A band-filling lower bound for the Kondo lattice model on the chain at n = 1

Spin-½ electrons move on an infinite one-dimensional lattice. Each site i also has a localized spin ½, labelled i′. The bonds are j–(j+1). Each site has two bonds.

  H = −Σ_bonds t T_ij + Σ_sites J_K S_i·S_i′,

with T_ij = Σ_σ (c†_iσ c_jσ + h.c.), n_i = n_i↑ + n_i↓ and S_i the spin at i. Here t = 1 and J_K = 6. There is n = 1 electron per site, and e is the ground-state energy per site. How well does Pauli's principle for composite fermions bound e?

Bounds are rounded outwards (lower ones down, upper ones up). Gaps and percentages come from the printed numbers.

All sites are equivalent, so a ground state averaged over lattice symmetries and spin rotations has ⟨n_iσ⟩ = 1/2. Let F_i = (S_i′·σ)c_i, with σ the Pauli matrices, and y = S_i·S_i′. Summed over spin, c†F = 2y and F†F = (3/4)n_i − 2y. The mean anticommutators are 1 for c and 3/4 − 2⟨y⟩ for F, with no cross term, and ⟨y⟩ ≥ −3/4 makes the latter at most 9/4. For any μ and λ, H − (μ − 3λ/4)N is a quadratic form in (c, F), and each level ε of the hopping matrix gives it the block [[ε − μ, 1.5 + λ/2], [1.5 + λ/2, λ]]. Since 0 ≤ A†A ≤ {A, A†} for any sum A of these operators, the matching block of occupations lies between 0 and diag(1, 9/4). Its least energy f is the sum of the negative eigenvalues of that diagonal matrix times the form's block. They solve E² − τE + D = 0, with τ the product's trace and D its determinant. With both spins,
  e ≥ μ − 0.75λ + 2 avg f(ε),
where avg is the mean over the levels.

The band is ε = −2 cos k. Let w sum the products of t over the walks of j steps from the origin to each site. By j:
    1: 1 on (−1), (1). Σw² = 2.
    2: 2 on (0); 1 on (−2), (2). Σw² = 6.
    3: 3 on (−1), (1); 1 on (−3), (3). Σw² = 20.
    4: 6 on (0); 4 on (−2), (2); 1 on (−4), (4). Σw² = 70.
    5: 10 on (−1), (1); 5 on (−3), (3); 1 on (−5), (5). Σw² = 252.
    6: 20 on (0); 15 on (−2), (2); 6 on (−4), (4); 1 on (−6), (6). Σw² = 924.
The moment M_j = avg ε^j is (−1)^j w at the start, and M_2j = Σw². So M_2 = 2, M_4 = 6, M_6 = 20 and M_8 = 70, and odd ones vanish.

A site's |t| add up to 2, so x = ε/2 lies in [−1, 1], and any polynomial p(x) ≤ f there gives a bound. It suffices that p ≤ 0, p ≤ τ and p² − τp + D ≥ 0, which exact root isolation confirms. The mean of x^j is M_j/2^j.
  μ = −2.1, λ = 1: τ = ε + 4.35, D = 2.25ε − 4.275, p = −0.179x² + 1.009x − 0.831, and −2.85 + 2(−0.831 − 0.179 × 0.5) gives e ≥ −4.6910.
  μ = −2.1, λ = 1: τ = ε + 4.35, D = 2.25ε − 4.275, p = −0.018x⁴ − 0.024x³ − 0.161x² + 1.031x − 0.829, and −2.85 + 2(−0.829 − 0.161 × 0.5 − 0.018 × 0.375) gives e ≥ −4.6825.
For the last, with each entry rounded from its exact value:
ε | τ | D | roots | f | p
−2 | 2.350 | −8.775 | −2.012, 4.362 | −2.012 | −2.015
−1.5 | 2.850 | −7.650 | −1.686, 4.536 | −1.686 | −1.688
−1 | 3.350 | −6.525 | −1.380, 4.730 | −1.380 | −1.383
−0.5 | 3.850 | −5.400 | −1.093, 4.943 | −1.093 | −1.097
0 | 4.350 | −4.275 | −0.826, 5.176 | −0.826 | −0.829
0.5 | 4.850 | −3.150 | −0.580, 5.430 | −0.580 | −0.582
1 | 5.350 | −2.025 | −0.355, 5.705 | −0.355 | −0.358
1.5 | 5.850 | −0.900 | −0.150, 6.000 | −0.150 | −0.162
2 | 6.350 | 0.225 | 0.036, 6.314 | 0 | −0.001

Upper bounds come from trial states. Uncorrelated sites, filled at random so as to minimize just the on-site terms, have energy −4.5. A Fermi sea among frozen local spins (hardly any net spin) gives e ≤ −2.031373. Matrix-product states of bond dimension 16 and 40 give e ≤ −4.612458 and −4.612459. A gap is the distance from a lower bound to −4.612459, relative to the energy −4.5 + 4.612459 = 0.112459 gained over the uncorrelated sites.

Higher degrees use longer walks:
highest degree allowed | μ | λ | lower bound | gap | seconds
2 | −2.1 | 1 | −4.691000 | 70% | 0.1
4 | −2.1 | 1 | −4.682500 | 62% | 0.1
6 | −2.1 | 1 | −4.679500 | 60% | 0.2
8 | −2.09 | 0.96 | −4.665794 | 47% | 0.2
12 | −2.09 | 0.96 | −4.665646 | 47% | 0.3
16 | −2.09 | 0.96 | −4.665568 | 47% | 0.4
24 | −2.09 | 0.96 | −4.665487 | 47% | 0.7

Bounding the two parts of H separately gives −1.276345 for the free band (at degree 24) and −4.5 for the on-site term, or −5.776345 together, a gap of 1035%. The table's last row closes 95% of that. With λ = 0, which leaves out the identity for F†F, degree 24 gives −4.714607 in place of −4.665487.

Anderson's bound instead spreads one cell of H over equivalent terms of an operator h on the sites 0 1 2 3, numbered from 1, and takes its lowest level over all particle numbers. The best weights round to
  h = −0.5(T_12 + T_34)/2 − 0.5 T_23 + 0.001(S_1·S_1′ + S_4·S_4′)/2 + 5.999(S_2·S_2′ + S_3·S_3′)/2.
With 0, 1, 2, … electrons the lowest levels are about 0.00, −2.58, −4.611, −4.612, −4.613, −4.612, −4.611, −2.58, 0.00. The proved minimum gives e ≥ −4.612887. A separate certificate, not shown, has less rounded coefficients, and its own minimum over all particle numbers gives −4.612886.
Below, J_K varies, and new upper bounds are from mean-field states or uncorrelated sites.
J_K | separate parts | degree 24 | cluster | upper bound
1.5 | −2.401345 | −1.722817 | −1.643934 | −1.352697
3 | −3.526345 | −2.587868 | −2.485734 | −2.250000
6 | −5.776345 | −4.665487 | −4.612886 | −4.612459
12 | −10.276345 | −9.079102 | −9.055781 | −9.000000
24 | −19.276345 | −18.038394 | −18.027807 | −18.000000
The cluster beats the degree-24 bound in every row.

Result: −4.612886 ≤ e ≤ −4.612459, a gap of 0.38%. The lower bound comes from the separate certificate for the cluster.